Bound states of a network with seven attractive vertices and one lead

The wires are AB, AC, CD, CE, DG, DL, EF, FH, GH, GI, HJ, IK, JL of length 1. A half-infinite lead starts at G. A continuous ψ has the energy ∫ψ′² + Σαψ(vertex)², with α = −1 at B, D, E, F, J, K and L; α = 0 at G and H; α = 2 at A, C and I. Count the levels λ = −κ² below the continuum, and bound them.

Bounds on λ and κ are rounded outwards (lower ones down, upper ones up), and for the supersolution κ coth κℓ is rounded down and κ/sinh κℓ up. Percentages and factors come from the printed bounds, and are rounded up.

For given vertex values, named after the vertices, the least energy is approached with ψ linear on the wires and nearly constant on the leads:

4A² + 5C² + 2D² + E² + F² + 3G² + 3H² + 4I² + J² + L² − 2AB − 2AC − 2CD − 2CE − 2DG − 2DL − 2EF − 2FH − 2GH − 2GI − 2HJ − 2IK − 2JL
= 4(A − B/4 − C/4)² − (1/4)(B + C)² + 5(C − D/5 − E/5)² + (4/5)(E − D/4 − 5F/4)² − (1/4)(F + D + 4H)² + 4(I − G/4 − K/4)² − (1/4)(K + G)² + 3(G − D/3 − H/3)² + (5/3)(D + 2H/5 − 3L/5)² + (32/5)(H − 5J/32 + L/16)² + (27/32)(J − 10L/9)² − (2/3)L².

With four negative squares, there are exactly four negative levels.

Cutting every wire at its midpoint lowers all levels, and forcing ψ = 0 at a vertex's neighbours raises the lowest. Either way, each attractive vertex is left at the centre of a star, whose κ solves one equation.

vertex | cut star | pinned star
B, K | κ[tanh(κ/2)] = 1, κ ≤ 1.544 | unbound: Σ1/ℓ = 1 ≥ 1
D | κ[3 tanh(κ/2)] = 1, κ ≤ 0.84 | unbound: Σ1/ℓ = 3 ≥ 1
E, F, J, L | κ[2 tanh(κ/2)] = 1, κ ≤ 1.044 | unbound: Σ1/ℓ = 2 ≥ 1

So λ₁ ≥ −2.39. No pinned star binds, though the network does.

For given vertex values, the least energy plus κ²∫ψ² is a quadratic form. Its matrix Q has the diagonal α + κ×(leads) + Σκ coth κℓ and the off-diagonals −κ/sinh κℓ. At κ = 0.81, (κ coth κℓ, κ/sinh κℓ) is (1.209, 0.899) for ℓ = 1. Rounded down and applied to (18, 78, 10, 20, 23, 26, 13, 18, 23, 33, 100, 34), Q gives

A: 4.418×18 − 0.899×(78 + 10) = 0.412
B: 0.209×78 − 0.899×18 = 0.12
C: 5.627×10 − 0.899×(18 + 20 + 23) = 1.431
D: 2.627×20 − 0.899×(10 + 13 + 34) = 1.297
E: 1.418×23 − 0.899×(10 + 26) = 0.25
F: 1.418×26 − 0.899×(23 + 18) = 0.009
G: 4.437×13 − 0.899×(20 + 18 + 23) = 2.842
H: 3.627×18 − 0.899×(26 + 13 + 33) = 0.558
I: 4.418×23 − 0.899×(13 + 100) = 0.027
J: 1.418×33 − 0.899×(18 + 34) = 0.046
K: 0.209×100 − 0.899×23 = 0.223
L: 1.418×34 − 0.899×(20 + 33) = 0.565

Such a positive vector with no negative row (a supersolution) makes Q positive semidefinite, so λ₁ ≥ −0.6561. In general Q has one negative pivot for each level below −κ². Take the pivots from A to L.

At κ = 0.801 they are 4.41, 0.021, 3.85, 2.41, 1.18, 0.724, 4.07, 2.26, 4.19, 1.05, 0.011, 0.014, and at 0.8 the negative one is L's −0.0039, so −0.6417 ≤ λ₁ ≤ −0.6400.
At κ = 0.78 they are 4.39, 0.0083, 1.20, 1.90, 0.465, −0.373, 4.78, 5.70, 4.22, 1.25, 0.00059, 0.763, and at 0.779 the negative ones are E's −0.12 and K's −0.0011, so −0.6084 ≤ λ₂ ≤ −0.6068.
At κ = 0.736 they are 4.35, −0.018, 7.37, 2.41, 1.23, 0.668, 3.91, 2.03, 4.11, 0.934, −0.030, 0.0042, and at 0.735 the negative ones are B's −0.019, K's −0.031 and L's −0.0028, so −0.5417 ≤ λ₃ ≤ −0.5402.
At κ = 0.393 they are 4.10, −0.181, 5.22, 1.97, 0.903, 0.050, 2.87, −18.8, 3.82, 1.15, −0.198, 0.0018, and at 0.392 the negative ones are B's −0.18, H's −20, K's −0.20 and L's −0.0019, so −0.15445 ≤ λ₄ ≤ −0.15366.

Against those upper bounds, κ² of the deepest cut stars overstates the binding energies by at most a factor of 3.8, a factor of 4.0, a factor of 2.1 and a factor of 7.1, and the supersolution, with κ set just above the numerical ground state's, overstates the first by at most 2.6%.

With R the inverse of the zero-energy form's matrix, changing one α by −1/Rᵥᵥ makes that form singular, and a level passes through zero.

vertex | α | Rᵥᵥ | the count becomes
A | 2 | 0 | 4 for every α
B | −1 | −23/6 | 3 for α ≥ −17/23 ≈ −0.739
C | 2 | 1/6 | 5 for α < −4
D | −1 | 1/6 | 5 for α < −7
E | −1 | −7/3 | 3 for α ≥ −4/7 ≈ −0.571
F | −1 | −5/2 | 3 for α ≥ −3/5
G | 0 | 1/3 | 5 for α < −3
H | 0 | 1/6 | 5 for α < −6
I | 2 | 0 | 4 for every α
J | −1 | −2/3 | 3 for α ≥ 1/2
K | −1 | −11/3 | 3 for α ≥ −8/11 ≈ −0.727
L | −1 | −3/2 | 3 for α ≥ −1/3